A particle in a polyiamond of 35 triangles

·· ·· ·· ·· ·· ·· ▼A ▲B ·· ··
·· ·· ·· ·· ·· ·· ▲C ▼D ·· ··
·· ·· ·· ▲E ▼F ▲G ▼H ▲I ▼J ··
▲K ·· ▲L ▼M ▲N ▼O ▲P ▼Q ▲R ▼S
▼T ▲U ▼V ▲W ▼X ▲Y ▼Z ▲a ▼b ▲c
·· ▼d ·· ▼e ▲f ▼g ▲h ▼i ·· ··

These equilateral triangles of side 1 are joined along their common edges. Bound the lowest eigenvalue λ₁ of the continuum −∇² with hard walls. Then enclose the next levels.

Bounds are rounded outwards (lower ones down, upper ones up), and the tabulated levels μ are rounded down. Gaps and ratios come from the printed bounds.

The area is 35√3/4, so Faber–Krahn gives λ₁ ≥ 1.198. Along the three lattice directions, chord lengths ℓ are at most (5, 5, 4) in X; (5, 4, 4) in N, O, Y and Z; (4, 4, 4) in M, P and Q. Each chord costs at least π²/ℓ², |∇ψ|² is 2/3 of the three squared derivatives' sum, and no triangle, listed or not, has a smaller Σ1/ℓ² than the first, so λ₁ ≥ (2π²/3)(1/25 + 1/25 + 1/16) ≥ 0.9376.

Crouzeix–Raviart functions are linear on each triangle and match only at edge midpoints. Their lowest level μ obeys μu = 16u − 4s, where s sums u over the other edges of an edge's two triangles. By Collatz–Wielandt, the largest s/u for any positive u on the 41 inner edges bounds μ from below:

edge | u | s | s/u ≤
AB | 2 | 4 | 2.000
BD | 4 | 2 + 10 = 12 | 3.000
CD | 10 | 4 + 32 = 36 | 3.600
CH | 32 | 10 + 56 + 51 = 117 | 3.657
EF | 22 | 35 + 43 = 78 | 3.546
EM | 35 | 22 + 37 + 68 = 127 | 3.629
FG | 43 | 22 + 56 + 78 = 156 | 3.628
GH | 56 | 32 + 43 + 78 + 51 = 204 | 3.643
GO | 78 | 43 + 56 + 90 + 96 = 285 | 3.654
HI | 51 | 32 + 56 + 32 + 64 = 184 | 3.608
IJ | 32 | 51 + 64 = 115 | 3.594
IQ | 64 | 51 + 32 + 87 + 63 = 233 | 3.641
KT | 4 | 12 | 3.000
LM | 37 | 35 + 30 + 68 = 133 | 3.595
LV | 30 | 37 + 27 + 45 = 109 | 3.634
MN | 68 | 35 + 37 + 90 + 86 = 248 | 3.648
NO | 90 | 78 + 68 + 86 + 96 = 328 | 3.645
NX | 86 | 68 + 90 + 70 + 85 = 313 | 3.640
OP | 96 | 78 + 90 + 87 + 95 = 350 | 3.646
PQ | 87 | 64 + 96 + 95 + 63 = 318 | 3.656
PZ | 95 | 96 + 87 + 88 + 76 = 347 | 3.653
QR | 63 | 64 + 87 + 31 + 48 = 230 | 3.651
RS | 31 | 63 + 48 = 111 | 3.581
Rb | 48 | 63 + 31 + 53 + 28 = 175 | 3.646
TU | 12 | 4 + 27 + 11 = 42 | 3.500
UV | 27 | 30 + 12 + 11 + 45 = 98 | 3.630
Ud | 11 | 12 + 27 = 39 | 3.546
VW | 45 | 30 + 27 + 70 + 37 = 164 | 3.645
WX | 70 | 86 + 45 + 37 + 85 = 253 | 3.615
We | 37 | 45 + 70 + 19 = 134 | 3.622
XY | 85 | 86 + 70 + 88 + 65 = 309 | 3.636
YZ | 88 | 95 + 85 + 65 + 76 = 321 | 3.648
Yg | 65 | 85 + 88 + 32 + 32 = 237 | 3.647
Za | 76 | 95 + 88 + 53 + 41 = 277 | 3.645
ab | 53 | 48 + 76 + 41 + 28 = 193 | 3.642
ai | 41 | 76 + 53 + 20 = 149 | 3.635
bc | 28 | 48 + 53 = 101 | 3.608
ef | 19 | 37 + 32 = 69 | 3.632
fg | 32 | 65 + 19 + 32 = 116 | 3.625
gh | 32 | 65 + 32 + 20 = 117 | 3.657
hi | 20 | 41 + 32 = 73 | 3.650

So μ ≥ 16 − 4×117/32 = 11/8, from CH and gh. Liu's bound 1/λ₁ ≤ 1/μ + (0.1893h)² allows for what such functions miss on triangles of side h. With h = 1 it gives λ₁ ≥ 1.310. From above, take a continuous piecewise linear ψ with these values on the lattice with h = 1/2, where dots lie on the wall:

                         ·   ·   ·
                           ·   0   ·
                             ·   0   ·
                           ·   1   ·
                 ·   ·   ·   3   ·   ·   ·
               ·   5   7   8   7   3   ·
     ·       ·   7  12  14  13   9   ·   ·   ·
   ·   ·   ·   7  14  18  18  15   9   3   ·
 ·   0   ·   6  12  18  20  18  13   7   ·
   ·   1   3   8  14  18  18  14   8   3   ·
     ·   1   ·   7  12  14  12   7   ·   ·   ·
       ·   ·   ·   5   7   7   5   ·
         ·       ·   ·   ·   ·   ·

With Σψ² = 5417 and Σψψ′ = 14569 over neighbouring pairs, λ₁ ≤ 32(16251 − 14569)/(16251 + 14569) ≤ 1.747. On finer meshes, the same two methods give:

h | edges | μ | lower | upper | gap/upper | time
1/2 | 187 | 1.563 | 1.541 | 1.740 | 11% | 10 ms
1/4 | 794 | 1.6088 | 1.603 | 1.673 | 4.2% | 30 ms
1/8 | 3268 | 1.626 | 1.624 | 1.651 | 1.6% | 60 ms
1/16 | 13256 | 1.6329 | 1.6325 | 1.6425 | 0.61% | 1.1 s (also bounding λ₂ to λ₉)

The finest mesh also proves λ₂ ≥ ρ = 3.88. For a normalized trial state u of energy Λ < ρ and a field σ with div σ = −Λu, let η² = ∫|σ − ∇u|². Lehmann–Goerisch gives 1/λ₁ ≤ 1/Λ + ρη²/(Λ²(ρ − Λ)).

degree | triangles | η² | lower | upper Λ | gap/upper | time
2 | 140 | 0.018 | 1.619 | 1.6503 | 1.9% | 20 ms
4 | 140 | 0.00441 | 1.6326 | 1.6403 | 0.47% | 20 ms
2 | 308, graded | 0.0026 | 1.6353 | 1.6398 | 0.27% | 20 ms
4 | 476, graded | 2.1×10⁻⁵ | 1.637459 | 1.637496 | 0.0023% | 70 ms

With λ₆ ≥ 8.6 and five trial states of degree 4, the matrix form of the same bound gives:

level | Liu, h = 1/16 | lower | upper | upper over λ₁'s
2 | 3.887 | 3.90870 | 3.90905 | 2.39
3 | 4.304 | 4.31397 | 4.31406 | 2.63
4 | 6.841 | 6.8837 | 6.8855 | 4.20
5 | 7.196 | 7.2322 | 7.2340 | 4.42